Handy–Bessis bounds for the double well x⁸ − x²

A particle on the whole line has H = ½p² + V, with V = x⁸ − x² and ħ = m = 1. V has local minima of −0.472 at x ≈ ±0.794; a local maximum of 0 at x = 0. Bound the lowest level, E₀.

Bounds, including derived ones, are rounded outwards (lower ones down, upper ones up). Widths come from the printed numbers.

The lowest state has no node, so μₜ = ∫xᵗψ dx are the moments of a positive measure. For a test function h, (H − E)h = R with
  R = −0.5h″ + (x⁸ − x² − E)h.
At E = E₀, ∫Rψ dx = 0. Taking h = xᵗ for even t gives
  μₜ₊₈ − μₜ₊₂ − Eμₜ − 0.5t(t − 1)μₜ₋₂ = 0
With μ₀ = 1, in terms of E, μ₂, μ₄ and μ₆,
  μ₈ = E + μ₂
  μ₁₀ = 1 + Eμ₂ + μ₄
  μ₁₂ = 6μ₂ + Eμ₄ + μ₆
  μ₁₄ = E + μ₂ + 15μ₄ + Eμ₆
  μ₁₆ = 1 + E² + 2Eμ₂ + μ₄ + 28μ₆

Their Hankel matrix must be positive. For instance,
  μ₄μ₈ − μ₆² = Eμ₄ + μ₂μ₄ − μ₆² ≥ 0
  μ₆μ₁₀ − μ₈² = −E² − 2Eμ₂ + μ₆ − μ₂² + Eμ₂μ₆ + μ₄μ₆ ≥ 0
Where that fails, some h has R > 0, which the integral above forbids at E₀. At E = −0.16,
  h = x⁴ − 8x² + 17
  h″ = 12x² − 16
  R = x¹² − 8x¹⁰ + 17x⁸ − x⁶ + 8.16x⁴ − 24.28x² + 10.72
R is positive, with minimum 0.23 at x ≈ ±0.833. As h > 0 too, the local energy E + R/h exceeds E, and E₀ > −0.16 (Barta).
At E = 1,
  h = x⁶ − 10x⁴ + 40x² − 43
  h″ = 30x⁴ − 120x² + 80
  R = x¹⁴ − 10x¹² + 40x¹⁰ − 44x⁸ + 9x⁶ − 45x⁴ + 63x² + 3
R is positive, with minimum 3.0 at x = 0. Here h changes sign at x ≈ ±1.28. Kept only where h < 0, so that hR < 0, the test function is a trial state of energy below E, so E₀ < 1.
The table has the best bounds found as more moments are used, each with an exactly checked h. Diagonalization guides the search for E. The interval's width is relative to the first excitation energy, E₁ − E₀ ≈ 1.72.

moments up to | largest parity block | E₀ | width | seconds
x⁸ | 3 | ≥ −0.48 | — | 0.02
x¹⁰ | 3 | ≥ −0.48 | — | 0.02
x¹² | 4 | ≥ −0.11 | — | 0.03
x¹⁴ | 4 | [0.36, 0.82] | 0.27 | 0.03
x¹⁶ | 5 | [0.36, 0.52] | 0.093 | 0.03
x²⁰ | 6 | [0.432, 0.470] | 0.022 | 0.04
x²⁴ | 7 | [0.437, 0.4458] | 0.0051 | 0.05
x²⁸ | 8 | [0.44428, 0.4458] | 8.8×10⁻⁴ | 0.07
x³² | 9 | [0.44432, 0.44457] | 1.5×10⁻⁴ | 0.08
x⁴⁰ | 11 | [0.4445080, 0.4445130] | 2.9×10⁻⁶ | 0.1

Any positive factor may multiply both the measure and the test function, which changes the recursion. With moments up to x¹⁶, and factors scaled to the diagonalized state's size:

factor | E₀ | width
exp(−0.4x²) | [0.39, 0.58] | 0.11
exp(−x²) | [0.397, 0.58] | 0.11
exp(−2x²) | [0.30, 0.472] | 0.10
exp(−0.3x⁴) | [0.4409, 0.51] | 0.040
exp(−0.7x⁴) | [0.430, 0.489] | 0.034
exp(−2x⁴) | ≤ 0.89 | —

With the factor exp(−0.7x⁴),
  R = −0.5h″ + 2.8x³h′ + (x⁸ − 3.92x⁶ + 3.2x² − E)h
  μₜ₊₈ − 3.92μₜ₊₆ + 0.4(7t + 8)μₜ₊₂ − Eμₜ − 0.5t(t − 1)μₜ₋₂ = 0
At E = 0.425,
  h = x⁸ − 4x⁶ + 12x⁴ − 9.8x² + 22.8
  h′ = 8x⁷ − 24x⁵ + 48x³ − 19.6x
  h″ = 56x⁶ − 120x⁴ + 144x² − 19.6
  R = x¹⁶ − 7.92x¹⁴ + 27.68x¹² − 31.24x¹⁰ − 19.209x⁸ + 57.124x⁶ − 31.34x⁴ + 5.125x² + 0.11
R is positive, with minimum 0.091 at x ≈ ±0.630. Also h > 0, so E₀ > 0.425.
At E = 0.5,
  h = x⁶ − 5x⁴ + 4.9x² − 11
  h′ = 6x⁵ − 20x³ + 9.8x
  h″ = 30x⁴ − 60x² + 9.8
  R = x¹⁴ − 8.92x¹² + 24.5x¹⁰ − 10.208x⁸ − 29.38x⁶ + 30.62x⁴ − 7.65x² + 0.6
R is positive, with minimum 0.035 at x ≈ ±0.408. Here h changes sign at x ≈ ±2.11, so E₀ < 0.5.

moments up to | E₀ with this factor | width | seconds
x⁸ | ≥ −15.71 | — | 0.03
x¹⁰ | [−2.57, 1.10] | 2.1 | 0.03
x¹² | [0.34, 1.10] | 0.44 | 0.04
x¹⁴ | [0.34, 0.489] | 0.087 | 0.04
x¹⁶ | [0.430, 0.489] | 0.034 | 0.04
x²⁰ | [0.4437, 0.4470] | 0.0019 | 0.06
x²⁴ | [0.444493, 0.44469] | 1.1×10⁻⁴ | 0.06
x²⁸ | [0.44451041, 0.4445149] | 2.6×10⁻⁶ | 0.07
x³² | [0.44451043, 0.44451102] | 3.4×10⁻⁷ | 0.07

Let E* be the lowest level for odd states. With test functions x exp(−0.7x⁴) h,
  R = −0.5h″ + (2.8x³ − x⁻¹)h′ + (x⁸ − 3.92x⁶ + 6x² − E)h
  μₜ₊₈ − 3.92μₜ₊₆ + 0.4(7t + 15)μₜ₊₂ − Eμₜ − 0.5t(t + 1)μₜ₋₂ = 0
  μ₈ = E − 6μ₂ + 3.92μ₆
  μ₁₀ = (1875 + 2450E − 14700μ₂ + 625Eμ₂ − 7250μ₄ + 9604μ₆)/625
  μ₁₂ = (183750 + 240100E − 1284350μ₂ + 61250Eμ₂ − 710500μ₄ + 15625Eμ₄ + 672442μ₆)/15625
At E = 2.1,
  h = x⁸ − 5x⁶ + 13x⁴ − 14x² + 19.9
  h′ = 8x⁷ − 30x⁵ + 52x³ − 28x
  h″ = 56x⁶ − 150x⁴ + 156x² − 28
  R = x¹⁶ − 8.92x¹⁴ + 32.6x¹² − 36.56x¹⁰ − 41.32x⁸ + 120.092x⁶ − 84.7x⁴ + 18.8x² + 0.21
R is positive, with minimum 0.028 at x ≈ ±0.775. Also h > 0, so E* > 2.1.
At E = 2.3,
  h = x⁶ − 5x⁴ + 6.8x² − 11
  h′ = 6x⁵ − 20x³ + 13.6x
  h″ = 30x⁴ − 60x² + 13.6
  R = x¹⁴ − 8.92x¹² + 26.4x¹⁰ − 14.856x⁸ − 45.18x⁶ + 69.38x⁴ − 31.64x² + 4.9
R is positive, with minimum 0.28 at x ≈ ±0.603. Here h changes sign at x ≈ ±2.00, so E* < 2.3.
Moments up to x³² put E* in [2.16525889, 2.1652605], and E* − E₀ in [1.72074787, 1.72075007].